Hydrogen in a lens-shaped cavity and an electric field

Hard paraboloids keep an electron to r + z < 2 and r − z < 3, with H = −½∇² − 1/r + 0.2z, in atomic units. Enclose E, the lowest level with L_z = 1, in the 3D continuum.

Bounds are rounded outwards (lower ones down, upper ones up), as are the least and greatest ratios before they are added. Gaps come from the printed numbers.

The cavity runs from z = −1.5 to 1, so the free atom gives E ≥ −0.125 − 0.3.

With ξ = r + z, η = r − z and ψ = (x + iy) f(ξ)g(η), r(H − ε)ψ/ψ = α(ξ) + β(η) − 1, where
  αf = −ξf″ − 2f′ + (0.05ξ² − ½εξ)f,
  βg = −ηg″ − 2g′ + (−0.05η² − ½εη)g.
For positive f and g that vanish at the wall, min α + min β ≥ 1 proves E ≥ ε, and max α + max β ≤ 1 proves E ≤ ε, since (H − ε)ψ/ψ then has one sign (Barta). Put ξ = 2t in f and η = 3t in g, with derivatives in t from now on. When a quotient's numerator and denominator are expanded in t^j(1 − t)^(n − j), it is a weighted mean of the ratios of their coefficients.

At ε = 2.15:
  αf = −½t f″ − f′ − (2.15t − 0.2t²)f, and a finite α needs f″(1) = −2f′(1),
  f = (1 − t)(29 − 3t − 13t² + 4t³) = 29 − 32t − 10t² + 17t³ − 4t⁴,
  α = (32 − 0.35t − 27.75t² + 27.35t³ − 11.2t⁴ + 0.8t⁵)/(29 − 3t − 13t² + 4t³),
  with ratios 32/29 ≈ 1.1034, 159.65/142 ≈ 1.1243, 290.85/265 ≈ 1.0975, 262/237 ≈ 1.1055, 118.85/102 ≈ 1.1652, 20.85/17 ≈ 1.2265.
  12βg = −4t g″ − 8g′ − (38.7t + 5.4t²)g, and a finite β needs g″(1) = −2g′(1),
  g = (1 − t)(14 + 15t − 7t² − 11t³ + 3t⁴ + t⁵) = 14 + t − 22t² − 4t³ + 14t⁴ − 2t⁵ − t⁶,
  β = (−8 − 21.8t + 55.9t² − 218.1t³ + 295.5t⁴ − 56.7t⁵ − 54.9t⁶ − 5.4t⁷)/[12(14 + 15t − 7t² − 11t³ + 3t⁴ + t⁵)],
  with ratios −8/168 ≈ −0.0476, −77.8/1356 ≈ −0.0574, −242.9/4524 ≈ −0.0537, −545.6/8028 ≈ −0.0680, −733.9/8148 ≈ −0.0901, −414.8/4716 ≈ −0.0880, −61.5/1440 ≈ −0.0427, −13.5/180 ≈ −0.0750.
Since 1.097 − 0.091 > 1, E ≥ 2.15.

At ε = 2.25:
  αf = −½t f″ − f′ − (2.25t − 0.2t²)f,
  f = (1 − t)(32 − 2t − 16t² + 5t³) = 32 − 34t − 14t² + 21t³ − 5t⁴,
  α = (34 + 4t − 39.1t² + 35.6t³ − 14.45t⁴ + t⁵)/(32 − 2t − 16t² + 5t³),
  with ratios 34/32 ≈ 1.0625, 174/158 ≈ 1.1013, 316.9/296 ≈ 1.0706, 282.3/265 ≈ 1.0653, 125.45/114 ≈ 1.1004, 21.05/19 ≈ 1.1079.
  βg = −(1/3)t g″ − (2/3)g′ − (3.375t + 0.45t²)g,
  g = (1 − t)(16 + 19t − 7t² − 16t³ + 5t⁴ + t⁵) = 16 + 3t − 26t² − 9t³ + 21t⁴ − 4t⁵ − t⁶,
  β = (−2 − 4t + 14.675t² − 38.925t³ + 43.15t⁴ − 9.675t⁵ − 5.625t⁶ − 0.45t⁷)/(16 + 19t − 7t² − 16t³ + 5t⁴ + t⁵),
  with ratios −2/16 ≈ −0.1250, −18/131 ≈ −0.1374, −51.325/443 ≈ −0.1159, −95.55/794 ≈ −0.1203, −115.8/811 ≈ −0.1428, −69.025/471 ≈ −0.1465, −15.85/144 ≈ −0.1101, −2.85/18 ≈ −0.1583.
Since 1.108 − 0.110 < 1, E ≤ 2.25.

Polynomials fitted to flatten α and β do better, and are checked exactly. Numerical solutions guide the fits and each ε. The ranges are taken at ε ≈ E, and gaps are relative to the rise 2.33 above the free level. Degree 2 gave no enclosure.
degree | range of α | range of β | lower | upper | relative gap | seconds
3 | 0.45 | 0.46 | 1.93 | 2.87 | 0.40 | 0.1
4 | 0.011 | 0.25 | 2.05 | 2.35 | 0.13 | 0.2
6 | 2.0e-4 | 0.0059 | 2.1969 | 2.2033 | 0.0027 | 0.1
8 | 2.2e-6 | 6.5e-5 | 2.200146 | 2.200217 | 3.0e-5 | 0.2
11 | 2.2e-10 | 4.9e-8 | 2.200181280 | 2.200181332 | 2.2e-8 | 0.2
α and β approach the separation constants 1.098 and −0.098 (uncertified).

Varying the limit on r + z:
limit on r + z | lower | upper
1.4 | 3.32147 | 3.32148
1.8 | 2.49191 | 2.49192
2 | 2.20018 | 2.20019
2.8 | 1.46527 | 1.46528